Quantum Max Cut on a 3-regular graph with 12 vertices and 18 edges

On 12 qubits, hᵢⱼ = (1 − SWAPᵢⱼ)/2 projects on a singlet. Bound the top eigenvalue λ of Σ hᵢⱼ over the 18 edges 1–2, 1–8, 1–11, 2–3, 2–10, 3–4, 3–9, 4–5, 4–12, 5–6, 5–7, 6–7, 6–12, 7–8, 8–9, 9–10, 10–11, 11–12.

Bounds are rounded outwards (lower ones down, upper ones up). Percentages come from the printed bounds, and the share of λ that the matching achieves is rounded down.

Any state's score bounds λ from below. A maximum cut, {1,3,5,8,10,12} | {2,4,6,7,9,11}, misses 1–8, 6–7, and scores 16/2 as a product state. Singlets on the matching 1–8, 2–10, 3–9, 4–5, 6–7, 11–12 leave 1/4 on the other edges, and score 6 + 12/4 = 9.

From above, a star of d edges has Σh ≤ (d+1)/2, so the positive parts of 2⟨h⟩ − 1 form a fractional matching. Its dual, yᵢ + yⱼ ≥ 1 with y = 1/2 on every vertex, gives λ ≤ (18 + 6)/2 = 12.

Squares of Hermitian operators are nonnegative, and expand by h² = h and {hᵢⱼ, hᵢₖ} = (hᵢⱼ + hᵢₖ − hⱼₖ)/2. Images are under (1 9)(2 10)(3 11)(4 12)(5 6).
  (9 − 5(h₁,₂ + h₁,₁₁) − 4h₁,₈)² = 81 − 42.5(h₁,₂ + h₁,₁₁) − 36h₁,₈ − 10(h₂,₈ + h₈,₁₁) − 12.5h₂,₁₁, weight 2, 2 images
  (2 − (h₁,₂ + h₂,₃ + h₂,₁₀))² = 4 − 2(h₁,₂ + h₂,₃ + h₂,₁₀) − 0.5(h₁,₃ + h₁,₁₀ + h₃,₁₀), weight 43, 2 images
  (3 − (h₃,₄ + h₄,₁₂) − 2h₄,₅)² = 9 − 3.5(h₃,₄ + h₄,₁₂) − 6h₄,₅ − (h₃,₅ + h₅,₁₂) − 0.5h₃,₁₂, weight 7, 2 images
  (7 − 3h₃,₄ − 5h₄,₅ − 2h₄,₁₂)² = 49 − 22.5h₃,₄ − 32.5h₄,₅ − 16h₄,₁₂ − 7.5h₃,₅ − 3h₃,₁₂ − 5h₅,₁₂, weight 4, 2 images
  (3 − (h₁,₈ + h₈,₉) − 2h₇,₈)² = 9 − 3.5(h₁,₈ + h₈,₉) − 6h₇,₈ − (h₁,₇ + h₇,₉) − 0.5h₁,₉, weight 29
  (9 − 5(h₁,₁₁ + h₁₀,₁₁) − 3h₁₁,₁₂)² = 81 − 45(h₁,₁₁ + h₁₀,₁₁) − 30h₁₁,₁₂ − 12.5h₁,₁₀ − 7.5(h₁,₁₂ + h₁₀,₁₂), weight 2, 2 images
  (3 − 2(h₅,₆ + h₅,₇ + h₆,₇))² = 9 − 6(h₅,₆ + h₅,₇ + h₆,₇), weight 29
The weighted sum is ≥ 0, with constant 2×2×81 + 2×43×4 + 2×7×9 + 2×4×49 + 29×9 + 2×2×81 + 29×9 = 2032. Dropping non-edges, each coefficient of −h should reach 174:
  1–2, 9–10: 2×42.5 + 43×2 = 171, short by 3 each
  1–8, 8–9: 2×36 + 29×3.5 = 173.5, short by 0.5 each
  1–11, 3–9: 2×42.5 + 2×45 = 175
  2–3, 10–11: 43×2 + 2×45 = 176
  2–10: 2×43×2 = 172, short by 2
  3–4, 11–12: 7×3.5 + 4×22.5 + 2×30 = 174.5
  4–5, 6–12: 7×6 + 4×32.5 = 172, short by 2 each
  4–12: 2×7×3.5 + 2×4×16 = 177
  5–6: 29×6 = 174
  5–7, 6–7: 29×6 = 174
  7–8: 29×6 = 174
Since h ≤ 1, λ ≤ (2032 + 13)/174 < 11.7529.

Diagonalization certifies 10.8449 ≤ λ ≤ 10.8450. Measured from the lower end, the stars are 11% off and these squares 8.4%. At level k of a hierarchy, a semidefinite program finds the best sum of squares of degree-k polynomials in Paulis or swaps:
  Pauli level 1 (36 moments): λ ≤ 15.7393, 45% off
  swap level 1 (796 moments, 0.3 s): λ ≤ 11.0964, 2.3% off
  Pauli level 2 (796 moments, 0.8 s): λ ≤ 10.9168, 0.66% off

Uncertified ⟨h⟩ at swap level 1 (in brackets, the top eigenstate), for one edge of each symmetry class: 0.67 (0.64) on 1–2, 0.49 (0.41) on 1–8, 0.70 (0.74) on 1–11, 0.61 (0.59) on 2–3, 0.65 (0.67) on 2–10, 0.60 (0.54) on 3–4, 0.74 (0.74) on 4–5, 0.56 (0.61) on 4–12, 0.58 (0.66) on 5–6, 0.43 (0.35) on 5–7, 0.83 (0.89) on 7–8. The relaxation puts 7.503 on the 21 pairs within {1,2,3,8,9,10,11}, where a total spin ≥ 1/2 allows (7 − 1)(7 + 3)/8 = 7.5. That constraint alone gains almost nothing.

Total spin 6 scores 0. For each lower total spin S, the top eigenvalue, and its bound from swap level 1 with ⟨hS²⟩ = S(S+1)⟨h⟩ imposed:
  S = 5, irrep [11,1], dimension 12 − 1 = 11: 2.848; bound 2.948
  S = 4, irrep [10,2], dimension 66 − 12 = 54: 5.363; bound 5.727
  S = 3, irrep [9,3], dimension 220 − 66 = 154: 7.478; bound 7.976
  S = 2, irrep [8,4], dimension 495 − 220 = 275: 9.168; bound 9.594
  S = 1, irrep [7,5], dimension 792 − 495 = 297: 10.242; bound 10.654
  S = 0, irrep [6,6], dimension 924 − 792 = 132: 10.845; bound 11.087
Only S = 0 has a bound reaching λ.

By the printed squares alone, the matching achieves 9/11.7529 ≥ 76.5% of λ.